First hole band in a continuum model of twisted bilayer MoTe₂ at 2°, with a 2 meV bias

Take a moiré period of 10.1 nm and a mass of 0.6 mₑ, rounded so that a wave p = (h, j), in reciprocal vectors 60° apart, costs 33|p|² = 33(h² + hj + j²) meV. Summing over g = (1, 0), (−1, 1), (0, −1), and with illustrative couplings, one valley's holes see −30 Σ cos(g·r + 145°) + 1 in layer 1 and −30 Σ cos(g·r − 145°) − 1 in layer 2. Tunnelling out of layer 2 multiplies by −9 Σ exp(iq·r), over q = (−1/3, −1/3), (2/3, −1/3), (−1/3, 2/3). Bloch vector k has p = k + G + K in layer 1 and k + G − K in layer 2, with K = (1/3, 1/3). G is any reciprocal vector. With bands E₁(k) ≤ E₂(k) ≤ …, bound the first one's width W and the gap Δ = min E₂ − max E₁, and test whether the band is topological.

Bounds not marked as approximate are rounded outwards (lower ones down, upper ones up), scaled squared distances up and margins down. Percentages and bounds on W and Δ come from the printed numbers.

The potential is at least −82.6 and the tunnelling at most 27 in norm, so H ≥ 33|p|² − 109.6. Using that on the waves beyond a cutoff, in the Schur complement, gives a lower matrix to set against Ritz's. At Γ and ±K, combine each wave with its turns by 120°, which takes (1, 0) to (−1, 1), and by 240°, weighted by 1, ωᵐ and ω²ᵐ, with ω = exp(2πi/3). H conserves this rotation index m, and the waves with |p|² ≤ 1/3 give these small matrices:

k | m | layer: diagonal entry | size of coupling | lowest level ≤ | with more waves
Γ | 0 | 1: 11 + 1 − 30 cos 145° ≈ 36.57; 2: 11 − 1 − 30 cos 145° ≈ 34.57 | 18 | 17.55 | [1.37, 1.38]
Γ | 1 | 1: 11 + 1 − 30 cos 265° ≈ 14.61; 2: 11 − 1 − 30 cos 265° ≈ 12.61 | 9 | 4.56 | [−7.34, −7.33]
Γ | 2 | 1: 11 + 1 − 30 cos 25° ≈ −15.19; 2: 11 − 1 − 30 cos 25° ≈ −17.19 | 9 | −25.24 | [−37.16, −37.15]
K | 0 | 1: 11 + 1 − 30 cos 145° ≈ 36.57; 2: −1 | 9√3 | −6.62 | [−36.70, −36.69]
K | 1 | 1: 11 + 1 − 30 cos 25° ≈ −15.189 | – | −15.18 | [−34.19, −34.18]
K | 2 | 1: 11 + 1 − 30 cos 265° ≈ 14.615 | – | 14.62 | [−2.89, −2.88]
−K | 0 | 1: 1; 2: 11 − 1 − 30 cos 145° ≈ 34.57 | 9√3 | −5.12 | [−34.79, −34.78]
−K | 1 | 2: 11 − 1 − 30 cos 25° ≈ −17.189 | – | −17.18 | [−36.14, −36.13]
−K | 2 | 2: 11 − 1 − 30 cos 265° ≈ 12.615 | – | 12.62 | [−3.52, −3.51]

In the whole zone |k| ≤ 1/√3, and one lower matrix serves for all levels below −31 if the omitted waves lie higher:

waves | omitted waves at least | upper − lower for E₁ and E₂ at the corners
24 | 33(√(13/3) − 1/√3)² − 109.6 ≈ −35 | no bound
42 | 33(√(19/3) − 1/√3)² − 109.6 ≈ 15 | up to about 1.8
72 | 33(√(31/3) − 1/√3)² − 109.6 ≈ 120 | up to about 0.029
108 | 33(√(49/3) − 1/√3)² − 109.6 ≈ 286 | up to about 0.00023

The rotations and a mirror with complex conjugation leave 1/6 of the zone, a triangle with corners Γ = (0, 0), K′ = (2/3, −1/3) and K = (1/3, 1/3) (K′ is equivalent to −K). Cut it into cells, and let μ ≤ E₁ be the lower matrix's least eigenvalue. For any point c, μ − 33|k − c|² is concave in k, so its least value at the corners bounds the whole cell. With rounded entries, four triangles give E₁ ≥ −38.85:

corners | μ there | c | 33 × squared distance to c | least difference
Γ, (1/3, −1/6), (1/6, 1/6) | −37.16, −36.79, −36.91 | (0.14, 0.01) | 0.70, 1.14, 0.98 | −37.93
(1/6, 1/6), (1/3, −1/6), K | −36.91, −36.79, −36.70 | (0.33, 0.08) | 0.67, 1.99, 2.15 | −38.85
(1/3, −1/6), (1/2, 0), K | −36.79, −36.57, −36.70 | (0.33, 0.08) | 1.99, 0.72, 2.15 | −38.85
(1/3, −1/6), K′, (1/2, 0) | −36.79, −36.14, −36.57 | (0.46, −0.14) | 0.67, 1.33, 0.89 | −37.47

From above, freeze each cell's lowest state at its centre. Its energy is convex in k, so the corners prove E₁ ≤ −34.45:

corners | frozen state's energy there
Γ, (1/3, −1/6), (1/6, 1/6) | −36.33, −35.98, −36.04
(1/6, 1/6), (1/3, −1/6), K | −36.62, −34.75, −34.45
(1/3, −1/6), (1/2, 0), K | −34.56, −36.23, −34.63
(1/3, −1/6), K′, (1/2, 0) | −35.78, −35.07, −35.58

E₂ is bounded from below like E₁, after adding to the lower matrix a large multiple of the projector on the centre's lowest state, which has rank one. Conversely, E₁ ≤ −37.15221 at Γ, E₁ ≥ −36.13110 at −K and E₂ ≤ −34.78028 at −K, so Δ ≤ 1.35082 and W ≥ 1.02111. The slack is the distance to that, as a share of it. Now bisect the worst cell repeatedly, each half keeping its parent's bound if that is better. Here the corner values and distances aren't rounded.

triangles, at most | min E₁ ≥ | max E₁ ≤ | min E₂ ≥ | W ≤ | slack | time
4 | −38.81 | −34.45 | −36.24 | 4.36 | 327% | 0.3 s
16 | −37.34 | −35.95 | −34.81 | 1.39 | 36% | 1.3 s
64 | −37.15261 | −36.13090 | −34.78035 | 1.02171 | 0.059% | 5.4 s

So 1.02111 ≤ W ≤ 1.02171 and 1.35055 ≤ Δ ≤ 1.35082 meV. The band is isolated, with Δ/W ≥ 1.3, and has m = 2, 0 and 1 at Γ, K and −K. Up to sign, their sum is the Chern number modulo 3, so that is a multiple of 3, perhaps zero.

As the tunnelling varies from its 9 meV, these are the lowest state's m and the least margin by which it lies below the next:

tunnelling | Γ | K | −K
2 | 2, by 2.1 | 0, by 2.3 | 1, by 1.6
5 | 2, by 2.8 | 0, by 2.4 | 1, by 1.5
12 | 2, by 5.3 | 0, by 2.6 | 1, by 1.1
30 | 2, by 13 | 0, by 4.9 | 0, by 2.4

So bands 1 and 2 touch at −K between 12 and 30.